Heisenberg network of six spins with a mode that reaches two spins

With Pauli matrices X, Y, Z, and no cut-off on the quanta, whose energy is the unit,
H = h + a†a + gV(a + a†), g = 0.5,
h = 0.25(Z₁ + Z₂ + Z₃ + Z₄ + Z₅ + Z₆) + 0.5(X₁X₂ + Y₁Y₂ + Z₁Z₂ + X₁X₃ + Y₁Y₃ + Z₁Z₃ + X₂X₃ + Y₂Y₃ + Z₂Z₃ + X₂X₅ + Y₂Y₅ + Z₂Z₅ + X₂X₆ + Y₂Y₆ + Z₂Z₆ + X₃X₄ + Y₃Y₄ + Z₃Z₄ + X₃X₆ + Y₃Y₆ + Z₃Z₆ + X₄X₅ + Y₄Y₅ + Z₄Z₅),
V = Z₃ + Z₆.
Enclose the lowest energy E.

Bounds are rounded outwards (lower ones down, upper ones up). Gaps come from the printed numbers.

h has the lowest level −5.236. With |A|² = A†A, dropping |a + gV|² leaves h − 0.25V² ≥ −5.536, where
V² = 2 + 2Z₃Z₆.
The bound ignores the commutators
C = [h, V] = −i(X₁Y₃ − Y₁X₃ + X₂Y₃ − Y₂X₃ + X₂Y₆ − Y₂X₆ − X₃Y₄ + Y₃X₄),
D = [V, C] = −2(X₁X₃ + Y₁Y₃ + X₂X₃ + Y₂Y₃ + X₂X₆ + Y₂Y₆ + X₃X₄ + Y₃Y₄),
C†C = 8 + 2(X₁X₂ + Y₁Y₂ − Z₁Z₃ + X₁X₄ + Y₁Y₄ − Z₂Z₃ + X₂X₄ + Y₂Y₄ − Z₂Z₆ − Z₃Z₄ + X₃X₆ + Y₃Y₆) + 2(X₁X₂Y₃Y₆ − X₁Y₂Y₃X₆ − Y₁X₂X₃Y₆ + Y₁Y₂X₃X₆ − X₂X₃Y₄Y₆ + X₂Y₃X₄Y₆ + Y₂X₃Y₄X₆ − Y₂Y₃X₄X₆).

Eigenstates have ⟨[H, Va]⟩ = ⟨(C − V)a − gV²⟩ = 0. Adding cg times this and its adjoint turns the square into |a + g(1 − c)V − gcC|², and leaves h − g²[(1 + c²)V² − c(1 − c)D + c²C†C]. Its lowest level, a lower bound on E for any c, is at least −5.469 at c = 0.05, −5.429 at 0.1, −5.413 at 0.15, −5.421 at 0.2 and −5.455 at 0.25 (near the best of eleven values tried, 20 ms in all). For c = 0.15 the operator is
h − 0.255625V² + 0.031875D − 0.005625C†C = −0.55625 + 0.25(Z₁ + Z₂ + Z₃ + Z₄ + Z₅ + Z₆) + 0.48875(X₁X₂ + Y₁Y₂ + X₃X₆ + Y₃Y₆) + 0.5(Z₁Z₂ + X₂X₅ + Y₂Y₅ + Z₂Z₅ + X₄X₅ + Y₄Y₅ + Z₄Z₅) + 0.43625(X₁X₃ + Y₁Y₃ + X₂X₃ + Y₂Y₃ + X₂X₆ + Y₂Y₆ + X₃X₄ + Y₃Y₄) + 0.51125(Z₁Z₃ + Z₂Z₃ + Z₂Z₆ + Z₃Z₄) − 0.01125(X₁X₄ + Y₁Y₄ + X₂X₄ + Y₂Y₄ + Z₃Z₆) − 0.01125(X₁X₂Y₃Y₆ − X₁Y₂Y₃X₆ − Y₁X₂X₃Y₆ + Y₁Y₂X₃X₆ − X₂X₃Y₄Y₆ + X₂Y₃X₄Y₆ + Y₂X₃Y₄X₆ − Y₂Y₃X₄X₆).

The adiabatic bound works with the coordinate q = (a + a†)/2 instead. The zero-point energy of an oscillator of frequency κ gives a†a ≥ (1 − κ²)q² − (1 − κ)/2, and what is left can be minimized at each q. The lowest level of h + qV is concave in q, so it lies above its chords, and its slope is at most 2 in size. At q = −1.2, −1, …, 1.2 it is at least −6.13, −5.849, −5.606, −5.422, −5.309, −5.253, −5.237, −5.253, −5.401, −5.62, −5.88, −6.173, −6.493. With κ = 0.35 the worst piece is −4.84 − 1.3q + 0.8775q² − 0.325, at q ≈ 0.741, so E ≥ −5.647. A finer and wider grid gives −5.643 at κ = 0.35, and a coherent state at q = 0.6 gives E ≤ −5.259.

Ritz gives −5.298 with 1 quantum, −5.318 with 2, −5.3452 with 4 and −5.3466720 with 8. From below, E ≥ x if every 64×64 pivot Fₙ = h + n − x − (n + 1)g²VFₙ₊₁⁻¹V is positive, where a completed square shows Fₙ ≥ n/2 for large n. With that and Ritz at 16 quanta, E is in [−5.3466725, −5.3466724] (0.1 s). Relative to the shift from h's level (≈ 0.111) the gaps are 171% (square), 60% (commutator) and 267% (adiabatic).

uncertified means | h | V² | D | C†C
lowest level at c = 0 | −4.97 | 2.26 | 6.32 | 10.73
at c = 0.15 | −4.95 | 2.33 | 5.94 | 10.54
Ritz state, with ⟨a†a⟩ ≈ 0.36 | −4.88 | 2.33 | 5.67 | 10.85

As g varies, with the lower bounds on the left:
g | square | commutator (c) | adiabatic (κ) | E | coherent state
0.125 | −5.248 | −5.242 (0.15) | −5.257 (0.96) | [−5.240, −5.239] | −5.236
0.25 | −5.287 | −5.262 (0.15) | −5.312 (0.85) | [−5.251, −5.250] | −5.236
0.375 | −5.366 | −5.301 (0.15) | −5.426 (0.65) | [−5.274, −5.273] | −5.236
0.5 | −5.536 | −5.413 (0.15) | −5.643 (0.35) | [−5.347, −5.346] | −5.259
0.75 | −6.404 | −6.246 (0.1) | −6.604 (0.1) | [−6.169, −6.168] | −6.133
1 | −7.929 | −7.816 (0.1) | −8.237 (0.05) | [−7.763, −7.762] | −7.749